The transverse-field Ising model on an 11-site fragment of the triangular lattice, at Γ = 3

With Pauli matrices on 11 sites, H = C − Γ Σ Xᵢ and C = Σ J ZᵢZⱼ over 16 bonds:
J = 1 on 1–2, 2–3, 3–4, 3–5, 3–6, 4–6, 4–7, 5–6, 5–8, 6–7, 6–8, 6–9, 7–9, 8–9, 9–10, 10–11
Bound the lowest energy E₀.

Bounds are rounded outwards (lower ones down, upper ones up), and the values g(b) are rounded down before they are summed. Errors come from the printed bounds.

C is least, −10, in 4 configurations, such as {1,3,7,8,10} down, which frustrates 4–6, 5–6, 6–9. So −10 − 11×3 = −43 ≤ E₀ ≤ −33, the energy with every X = 1. Give each site half of its bonds' energy, of size at most ½Σ|J|. Xᵢ anticommutes with that, so E₀ ≥ −2×√(3² + 0.5²) − 2×√(3² + 1²) − 4×√(3² + 1.5²) − 2×√(3² + 2²) − √(3² + 3²) ≥ −37.278.

No off-diagonal element is positive, so E₀ ≥ min Hψ/ψ over configurations, for any ψ > 0 (Barta). Take ψ = r^(C/2) with r = 0.865. If flipping site i raises C by 2bᵢ, then Hψ/ψ = Σ g(bᵢ) with g(b) = −b/2 − 3×0.865ᵇ, which is at least −4.257 at b = 6, −3.68 at 4, −3.442 at 3, −3.245 at 2, −3.095 at 1, −3 at 0, −2.969 at −1, −3.01 at −2, −3.136 at −3, −3.359 at −4, −4.162 at −6. The worst configuration at each value of C:
C | configurations | down spins of the worst | Hψ/ψ
−10 | 4 | {1,3,7,8,10} | g(4) + 2g(3) + 3g(2) + 4g(1) + g(0) ≥ −35.679
−8 | 34 | {2,4,5,9} | g(4) + 2g(3) + 2g(2) + 3g(1) + 2g(0) + g(−1) ≥ −35.308
−6 | 132 | {1,3,7,8} | g(4) + 2g(3) + g(2) + 3g(1) + 2g(0) + g(−1) + g(−2) ≥ −35.073
−4 | 300 | {1,3,7,10} | g(4) + g(3) + 2g(2) + 3g(1) + g(0) + g(−1) + g(−2) + g(−3) ≥ −35.012
−2 | 432 | {1,7,8,10} | 2g(3) + 2g(2) + 2g(1) + g(0) + 2g(−1) + g(−2) + g(−4) ≥ −34.871
0 | 414 | {2,4,5} | 2g(3) + 2g(2) + g(1) + 3g(−1) + 2g(−2) + g(−4) ≥ −34.755
2 | 296 | {1,3,10} | g(4) + 2g(2) + 2g(1) + 2g(−1) + g(−2) + 2g(−3) + g(−4) ≥ −34.939
4 | 200 | {2…8,10} | g(4) + g(2) + 2g(1) + g(0) + 2g(−1) + 2g(−3) + 2g(−4) ≥ −35.043
6 | 132 | {1,3} | g(4) + g(2) + g(1) + 3g(−1) + g(−2) + 2g(−3) + 2g(−4) ≥ −34.927
8 | 62 | {2,10} | 2g(2) + 2g(1) + 2g(−2) + 4g(−3) + g(−6) ≥ −35.406
10 | 20 | {1,10} | g(2) + 2g(1) + g(0) + g(−2) + 4g(−3) + g(−4) + g(−6) ≥ −35.51
12 | 12 | {2…10} | 2g(1) + 2g(0) + 4g(−3) + 2g(−4) + g(−6) ≥ −35.614
14 | 8 | {1} | g(1) + g(0) + g(−1) + g(−2) + 4g(−3) + 2g(−4) + g(−6) ≥ −35.498
16 | 2 | {} | 2g(−1) + 2g(−2) + 4g(−3) + 2g(−4) + g(−6) ≥ −35.382
So Barta's bound is E₀ ≥ −35.679.

The eigenvector certifies −34.16017 ≤ E₀ ≤ −34.16016. It has mean X ≈ 0.97, and weight ≈ 0.010 on the 4 minima of C. Optimized Barta and Rayleigh bounds, with sizes counted after symmetry, and errors from that upper end relative to the 1.16016 that it gains below −33:
  log ψ ∝ C (1 parameter): −35.662 (129%) and −34.145 (1.3%)
  a weight per bond (6 parameters): −35.195 (89%) and −34.148 (1.0%)
  + ZᵢZⱼ at distance 2 (13 parameters, 0.1 s): −34.283 (11%) and −34.15986 (0.026%)
  + all ZᵢZⱼ (22 parameters, 0.1 s): −34.241 (7.0%) and −34.16006 (<0.01%)
  + any function of each bᵢ (29 parameters, 0.2 s): −34.179 (1.6%) and −34.16015 (<0.01%)
Minimizing ⟨H⟩ subject only to ⟨O†O⟩ ≥ 0 needs no enumeration. It gives −34.189 (2.5%; 71 moments) with O spanned by 1 and single Paulis, −34.189 (2.5%; 139 moments) with bond ZZ too and −34.16051 (0.030%; 778 moments, 0.6 s) with all bond strings.

The two simple lower bounds at other fields, each retuned, with wC shared out among the sites and the rest bounded by C's minimum:
Γ | w | anticommutation ≥ | r | Barta ≥ | E₀ ≤
0.25 | 0.1 | −12.25 | 0.54 | −11.11 | −10.44
1 | 0.5 | −18.93 | 0.7221 | −16.48 | −14.22
10 | 1 | −111.41 | 0.9529 | −110.91 | −110.38